Electrons at fillings 2/9, 2/7 and 3/7 of graphene's N = 2 Landau level, with bare Coulomb repulsion

Spin-polarized electrons on the infinite plane are confined to graphene's N = 2 Landau level, with ν particles per flux quantum. Lengths are in magnetic lengths ℓ, and energies in e²/ℓ. The pair potential is v(r) = 1/r, with transform v̂(k) = 2π/k. The level's form factor is F = 1 − (3/4)x + (1/16)x², with x = k². We bound ε, the least interaction energy per particle less the uniform mean field, in this projected model.

Bounds are rounded outwards: lower ones and their terms down, and upper ones (the trial states' energies) up. Gaps and percentages come from the printed numbers.

The guiding centres Rⱼ have a structure factor s = ⟨|Σⱼ exp(ik·Rⱼ)|²⟩/N ≥ 0, averaged over angles and without the mean density's peak. Write x = k² and [f] = ∫s f exp(−x/2) dx. A particle has on average aₘ = 2ν − 2(−1)ᵐ + [Lₘ] ≥ 0 partners of relative angular momentum m, with Laguerre's Lₘ(x). The statistics make aₘ = 0 for even m. With U = (1 − (3/4)x + (1/16)x²)²/(2√x), ε = ε₀ + [U]/2, where ε₀ = −½∫U exp(−x/2) dx = −0.35495, rounded down. Since s ≥ 0, any W ≤ U has [W] ≤ [U]. A certificate is a W whose moment the constraints bound from below. Interval arithmetic proves each inequality for all x > 0.

Those are the pair constraints. For three-fermion operators O, ⟨O†O + OO†⟩ ≥ 0 gives matrix conditions on the same unknowns. T2 is for a pair with odd m and a hole with angular momentum j about it, up to some m + j. Its diagonal is aₘ/4 + [ψ] ≥ 1, where ψ = 2(i!/(i + l)!) xˡ Lᵢ⁽ˡ⁾(x)² exp(−x/2), i = min(m, j) and l = |m − j|. T1 is for three particles, up to some total angular momentum, and starts with 3a₁ + a₃ ≥ 16 − 16/(3ν).

ν = 2/9.
W = 0.0926L₀ + 0.0138L₁ + 0.0551L₂ + 0.0469L₃ + 0.0242L₄ + 0.0044L₅ = 0.237 − 0.3835x + 0.385x²/2 − 0.1877x³/6 + 0.0462x⁴/24 − 0.0044x⁵/120 ≤ U

x | 0.5 | 1 | 1.7 | 4 | 6 | 10 | 14.3
U | 0.2902 | 0.0488 | 0.0034 | 0.2500 | 0.3189 | 0.0099 | 1.235
W | 0.0896 | 0.0166 | 0.0032 | 0.2361 | 0.3185 | −0.0480 | 1.209

So [W] = 0.2136 − 0.474ν + 0.0138a₁ + 0.0469a₃ + 0.0044a₅, and ε ≥ −0.35495 + 0.05413 = −0.30082.

ν = 2/7.
W = 0.0711L₀ + 0.046L₂ + 0.0411L₃ + 0.0212L₄ + 0.0031L₅ = 0.1825 − 0.3156x + 0.3275x²/2 − 0.1569x³/6 + 0.0367x⁴/24 − 0.0031x⁵/120 ≤ U

x | 0.5 | 1 | 1.8 | 4 | 6.7 | 10 | 15.5
U | 0.2902 | 0.0488 | 0.0081 | 0.2500 | 0.2872 | 0.0099 | 2.448
W | 0.0625 | 0.0060 | 0.0080 | 0.2315 | 0.2864 | −0.0402 | 2.404

So [W] = 0.1882 − 0.365ν + 0.0411a₃ + 0.0031a₅, and ε ≥ −0.35495 + 0.04195 = −0.31300.

ν = 3/7.
W = 0.064L₀ + 0.042L₂ + 0.036L₃ + 0.018L₄ + 0.002L₅ = 0.162 − 0.274x + 0.278x²/2 − 0.128x³/6 + 0.028x⁴/24 − 0.002x⁵/120 ≤ U

x | 0.5 | 1 | 1.7 | 4 | 8 | 19.3
U | 0.2902 | 0.0488 | 0.0034 | 0.2500 | 0.1768 | 10.94
W | 0.0572 | 0.0068 | 0.0026 | 0.2063 | 0.1759 | 10.53

So [W] = 0.172 − 0.324ν + 0.036a₃ + 0.002a₅, and ε ≥ −0.35495 + 0.01657 = −0.33838.

Upper bounds come from Hartree–Fock states. Uniform occupation gives νε₀, and each density wave adds its direct energy less its exchange.

State | ν = 2/9 | ν = 2/7 | ν = 3/7
uniform occupation | −0.0788 | −0.1014 | −0.1521
stripes | −0.2418 (period 5.6) | −0.2588 (period 5.5) | −0.2876 (period 5.6)
triangular Wigner crystal | −0.2695 | −0.2679 | −0.2659
triangular crystal of 2-particle bubbles | −0.2478 | −0.2758 | −0.2927
triangular crystal of 3-particle bubbles | −0.1852 | −0.2349 | −0.2874
triangular crystal of 4-particle bubbles | – | −0.1858 | −0.2698

Optimized lower bounds follow, first from the pair constraints up to a given m, and last with one group of them left out.

Constraints | ν = 2/9 | ν = 2/7 | ν = 3/7 | Time
s ≥ 0 alone | −0.3550 | −0.3550 | −0.3550 | –
m ≤ 1 | −0.3550 | −0.3550 | −0.3550 | 0.05 s
m ≤ 3 | −0.3340 | −0.3399 | −0.3505 | 0.05 s
m ≤ 5 | −0.3006 | −0.3128 | −0.3377 | 0.1 s
m ≤ 7 | −0.2996 | −0.3128 | −0.3359 | 0.1 s
m ≤ 11 | −0.2991 | −0.3124 | −0.3358 | 0.09 s
m ≤ 15 | −0.2988 | −0.3121 | −0.3355 | 0.2 s
m ≤ 19 | −0.2986 | −0.3120 | −0.3353 | 0.2 s
pairs and T1 to 15 | −0.2986 | −0.3120 | −0.3313 | 0.2 s
pairs and T2 to 4 | −0.2986 | −0.3120 | −0.3350 | 0.2 s
pairs and T2 to 10 | −0.2971 | −0.3088 | −0.3250 | 0.3 s
pairs and T1 to 15 and T2 to 16 | −0.2926 | −0.3038 | −0.3217 | 1.3 s
m ≤ 19 without the statistics' zeros | −0.2990 | −0.3125 | −0.3376 | –
m ≤ 19 without aₘ ≥ 0 | −0.3527 | −0.3529 | −0.3533 | –

With gaps relative to the best trial state's gain over uniform occupation:
At ν = 2/9, −0.2926 ≤ ε ≤ −0.2695 (12%); T1 and T2 close 21% of the gap that pairs leave.
At ν = 2/7, −0.3038 ≤ ε ≤ −0.2758 (16%); T1 and T2 close 23% of the gap that pairs leave.
At ν = 3/7, −0.3217 ≤ ε ≤ −0.2927 (21%); T1 and T2 close 32% of the gap that pairs leave.

The first amplitudes at the relaxations' optima are uncertified, and 0 means under 0.0005.

m | 1 | 3 | 5 | 7
pseudopotential Vₘ | 0.400 | 0.346 | 0.244 | 0.199
ν = 2/9: aₘ with pair constraints | 0 | 0 | 0 | 3.39
with T1 and T2 | 0.07 | 0 | 0.81 | 1.20
in the best trial state | 0.03 | 0.31 | 1.03 | 1.64
ν = 2/7: aₘ with pair constraints | 0.42 | 0 | 0 | 5.54
with T1 and T2 | 0.51 | 0 | 1.27 | 1.45
in the best trial state | 1.01 | 0.14 | 0.59 | 1.18
ν = 3/7: aₘ with pair constraints | 1.40 | 0 | 1.65 | 4.86
with T1 and T2 | 1.37 | 0.28 | 2.58 | 1.58
in the best trial state | 1.21 | 1.09 | 1.88 | 2.22